Magnetization curves of an Ising model on the square lattice, with J₁, J₃, J₄ and J₅

The infinite square lattice consists of the integer points (x, y), with metric R² = x² + y². Each site has a spin σ = ±1, and H = Σ J σᵢσⱼ, counting each pair once, with couplings labelled by symmetry class.

class | R² | example | pairs per site
1 | 1 | (0,0) to (1,0) | 2
3 | 4 | (0,0) to (2,0) | 2
4 | 5 | (0,0) to (2,1) | 4
5 | 8 | (0,0) to (2,2) | 2

Bound the least energy per site E₀ at each magnetization M from 0 to 1, for (J₁, J₃, J₄, J₅) = (10, 5, 8, −9), (20, 3, 1, 1), (6, 6, 2, 1) and (10, 1, −1, 1).

With spatial averages M = ⟨σ⟩ and C = ⟨σᵢσⱼ⟩, the energy per site is E = 2J₁C₁ + 2J₃C₃ + 4J₄C₄ + 2J₅C₅. An inequality that holds in every state of a small cluster can be averaged over all the cluster's symmetry images. That makes it a linear constraint on these moments in any configuration, periodic or not. Below, a, b, c, … are the values on a cluster's sites, in order, and brackets give the classes of their pairs. Coexisting domains of two structures attain the chord between their points (M, E). Kanamori's method proves a chord to be E₀ by writing E minus the chord as a sum of nonnegative terms.

For (10, 5, 8, −9), E = 20C₁ + 10C₃ + 32C₄ − 18C₅. A search of periodic cells suggests these structures, with moments (M, C₁, C₃, C₄, C₅):
I: σ = −1 only where x + y ≡ 0 mod 2 (2-site √2×√2 cell); (0, −1, 1, −1, 1); E = −60
II: σ = −1 only where x − y ≡ 0 mod 4 (4-site cell); (1/2, 0, 0, 0, 1); E = −18
III: σ = +1 everywhere; (1, 1, 1, 1, 1); E = 44

On the pair a (0,0), b (2,1) [in class 4], L₁ = ⟨(1−a)(1−b)⟩ = 1 − 2M + C₄ ≥ 0.
On (0,0), (1,0) [in class 1], L₂ = ⟨(1−a)(1−b)⟩ = 1 − 2M + C₁ ≥ 0.
On the 4-site cluster a (−1,0), b (0,0), c (1,0), d (0,2) [ab, bc in class 1; ac, bd in 3; ad, cd in 4], ⟨(a+b+c+d−1)²⟩ = 5 − 8M + 4C₁ + 4C₃ + 4C₄ ≥ 1, as the sum is odd, so L₃ = 1 − 2M + C₁ + C₃ + C₄ ≥ 0.
Chord I–II is exact, as E − (84M − 60) = 22L₁ + 10L₂ + 10L₃ + 18(1 − C₅) ≥ 0.
On (0,0), (2,0) [in class 3], L₄ = ⟨(1−a)(1−b)⟩ = 1 − 2M + C₃ ≥ 0.
Chord II–III is exact, as E − (124M − 80) = 32L₁ + 20L₂ + 10L₄ + 18(1 − C₅) ≥ 0.

So in a field, with energy E − hM, M = 0 for 0 < h < 84, M = 1/2 for 84 < h < 124 and M = 1 for h > 124. A linear program at fixed M also bounds E₀, starting from the range that the one-site moment leaves each term alone (Fréchet's inequalities). The table gives its bound at the M of I and II as larger clusters are admitted, and the worst gap there, relative to the 60 by which I beats a random arrangement with the same M, which has E = 0.

M | 0 | 1/2 | gap
each term alone (Fréchet) | −80 | −18 | 33%
plus L on ≤ 4 sites | −60 | −18 | 0

For (20, 3, 1, 1), E = 40C₁ + 6C₃ + 4C₄ + 2C₅. The candidates are:
I: M = 0, E = −36
IV: σ = −1 only where x − y ≡ 0, 2 mod 5 (5-site cell); (1/5, −3/5, 1/5, −1/5, 1/5); E = −116/5
V: σ = −1 only where x − y ≡ 0 mod 3 (3-site cell); (1/3, −1/3, −1/3, 1/3, 1/3); E = −40/3
VI: σ = −1 only where x − y ≡ 0 mod 5 (5-site cell); (3/5, 1/5, 1/5, 1/5, 3/5); E = 56/5
VII: σ = −1 only where 4x − y ≡ 0, 3 mod 14 (14-site cell); (5/7, 3/7, 3/7, 3/7, 3/7); E = 156/7
III: M = 1, E = 52

On (0,0), (1,0), (2,0) [ab, bc in 1; ac in 3], (a+b+c)² ≥ 1 gives L₅ = 1 + 2C₁ + C₃ ≥ 0.
On the parallelogram a (0,−1), b (0,0), c (2,0), d (2,1) [ab, cd in 1; bc in 3; ac, bd in 4; ad in 5], ⟨(a+b+c+d−1)²⟩ = 5 − 8M + 4C₁ + 2C₃ + 4C₄ + 2C₅ ≥ 1, so L₆ = 2 − 4M + 2C₁ + C₃ + 2C₄ + C₅ ≥ 0.
Chord I–IV is exact, as E − (64M − 36) = 28L₂ + 4L₅ + 2L₆ ≥ 0.
On a (0,0), b (2,0), c (0,1), d (2,1), e (0,2), f (2,2) [ac, bd, ce, df in 1; ab, ae, bf, cd, ef in 3; ad, bc, cf, de in 4; af, be in 5], ⟨(a+b+c+d+e+f−1)²⟩ = 7 − 12M + 8C₁ + 10C₃ + 8C₄ + 4C₅ ≥ 1, so L₇ = 3 − 6M + 4C₁ + 5C₃ + 4C₄ + 2C₅ ≥ 0.
Chord IV–V is exact, as E − (74M − 38) = 34L₂ + L₅ + L₇ ≥ 0.
On the sites of L₇, ⟨(a+b+c+d+e+f−3)²⟩ = 15 − 36M + 8C₁ + 10C₃ + 8C₄ + 4C₅ ≥ 1, so L₈ = 7 − 18M + 4C₁ + 5C₃ + 4C₄ + 2C₅ ≥ 0.
Chord V–VI is exact, as E − (92M − 44) = 36L₂ + L₄ + L₈ ≥ 0.
On a (0,0), b (1,0), c (2,0), d (0,1), e (1,1), f (2,1), g (0,2), k (1,2), l (2,2), add these lines, whose means follow the arrows:
  2e − 5(b + d + f + k) − 7(a + c + g + l) → −46M
  ab + ad + bc + cf + dg + fl + gk + kl → 8C₁
  2(ac + ag + cl + gl) + bk + df → 10C₃
  af + ak + bg + bl + cd + ck + dl + fg → 8C₄
  2(al + cg) → 4C₅
  bd + bf + dk + fk − (ae + ce + eg + el) → 0, in a further class 2, with R² = 2
Over 2⁹ states the least sum is −20, so L₉ = 10 − 23M + 4C₁ + 5C₃ + 4C₄ + 2C₅ ≥ 0.
Chord VI–VII is exact, as E − (97M − 47) = 36L₂ + L₄ + L₉ ≥ 0.
On (0,0), (2,2) [in class 5], L₁₀ = ⟨(1−a)(1−b)⟩ = 1 − 2M + C₅ ≥ 0.
Chord VII–III is exact, as E − (104M − 52) = 4L₁ + 40L₂ + 6L₄ + 2L₁₀ ≥ 0.
So M = 0 for 0 < h < 64, M = 1/5 for 64 < h < 74, M = 1/3 for 74 < h < 92, M = 3/5 for 92 < h < 97, M = 5/7 for 97 < h < 104 and M = 1 for h > 104. At M = 0 the linear program's bound, with Fréchet's inequalities always kept, drops from −36 to −40 without L₅ and −38 without L₆. No other single L matters there.

For (6, 6, 2, 1), E = 12C₁ + 12C₃ + 8C₄ + 2C₅. The candidates are:
VIII: σ = −1 only where x − y ≡ 0, 1 mod 4 (4-site cell); (0, 0, −1, 0, 1); E = −10
V: M = 1/3, E = −14/3
II: M = 1/2, E = 2
VI: M = 3/5, E = 38/5
VII: M = 5/7, E = 102/7
III: M = 1, E = 34

Chord VIII–V is exact, as E − (16M − 10) = 4L₃ + L₄ + 2L₅ + L₇ ≥ 0.
Chord V–II is exact, as E − (40M − 18) = 4L₂ + 4L₃ + 3L₄ + L₈ ≥ 0.
Chord II–VI is exact, as E − (56M − 26) = 4L₁ + 8L₂ + 7L₄ + L₈ ≥ 0.
Chord VI–VII is exact, as E − (61M − 29) = 4L₁ + 8L₂ + 7L₄ + L₉ ≥ 0.
Chord VII–III is exact, as E − (68M − 34) = 8L₁ + 12L₂ + 12L₄ + 2L₁₀ ≥ 0.
So M = 0 for 0 < h < 16, M = 1/3 for 16 < h < 40, M = 1/2 for 40 < h < 56, M = 3/5 for 56 < h < 61, M = 5/7 for 61 < h < 68 and M = 1 for h > 68. At M = 0 the linear program's bound drops from −10 to −14 without L₅ and −14 without L₇. No other single L matters there.

For (10, 1, −1, 1), E = 20C₁ + 2C₃ − 4C₄ + 2C₅. The candidates are:
IX: σ = −1 only where 2x + y ≡ 0, 1 mod 4 (4-site cell); (0, −1/2, 0, 1/2, −1); E = −14
V: M = 1/3, E = −8
X: σ = −1 only where 2x − y ≡ 0, 3 mod 8 (8-site cell); (1/2, 0, 0, 1/2, 0); E = −2
III: M = 1, E = 20

On the sites of L₉, add:
  −(a + b + c + d + f + g + k + l) − 2e → −10M
  ab + ad + bc + be + cf + de + dg + ef + ek + fl + gk + kl → 12C₁
  ac + ag + cl + gl → 4C₃
  al + cg → 2C₅
Over 2⁹ states the least sum is −8, so L₁₁ = 4 − 5M + 6C₁ + 2C₃ + C₅ ≥ 0.
On the sites of L₉, add:
  −2(a + c + g + l) − 3(b + d + f + k) − 6e → −26M
  3(be + de + ef + ek) + 2(ab + ad + bc + cf + dg + fl + gk + kl) → 28C₁
  ac + ag + cl + gl − 2(bk + df) → 0, in class 3
  −(af + ak + bg + bl + cd + ck + dl + fg) → −8C₄
  al + cg → 2C₅
  bd + bf + dk + fk − (ae + ce + eg + el) → 0, in class 2
Over 2⁹ states the least sum is −20, so L₁₂ = 10 − 13M + 14C₁ − 4C₄ + C₅ ≥ 0.
Chord IX–V is exact, as E − (18M − 14) = L₁₁ + L₁₂ ≥ 0.
On a (−1,−1), b (0,0), c (1,0), d (0,1) [bc, bd in 1; ab, cd in 2; ac, ad in 4], ⟨(b+c+d−a−1)²⟩ = 5 − 4M + 4C₁ − 4C₄ ≥ 1, so L₁₃ = 1 − M + C₁ − C₄ ≥ 0.
On the sites of L₉, add:
  −4e − 6(b + d + f + k) − 11(a + c + g + l) → −72M
  4(ab + ad + bc + cf + dg + fl + gk + kl) + 2(be + de + ef + ek) → 40C₁
  4(ac + ag + cl + gl) − 4(bk + df) → 8C₃
  −(af + ak + bg + bl + cd + ck + dl + fg) → −8C₄
  4(al + cg) → 8C₅
  bd + bf + dk + fk − (ae + ce + eg + el) → 0, in class 2
Over 2⁹ states the least sum is −40, so L₁₄ = 5 − 9M + 5C₁ + C₃ − C₄ + C₅ ≥ 0.
Chord V–X is exact, as E − (36M − 20) = 8L₂ + 2L₁₃ + 2L₁₄ ≥ 0.
Chord X–III is exact, as E − (44M − 24) = 16L₂ + 2L₄ + 2L₁₀ + 4L₁₃ ≥ 0.
So M = 0 for 0 < h < 18, M = 1/3 for 18 < h < 36, M = 1/2 for 36 < h < 44 and M = 1 for h > 44. At M = 0 the linear program's bound drops from −14 to −57/4 without L₁₁ and −18 without L₁₂. No other single L matters there.

The searches whose results were kept took 0.9 s.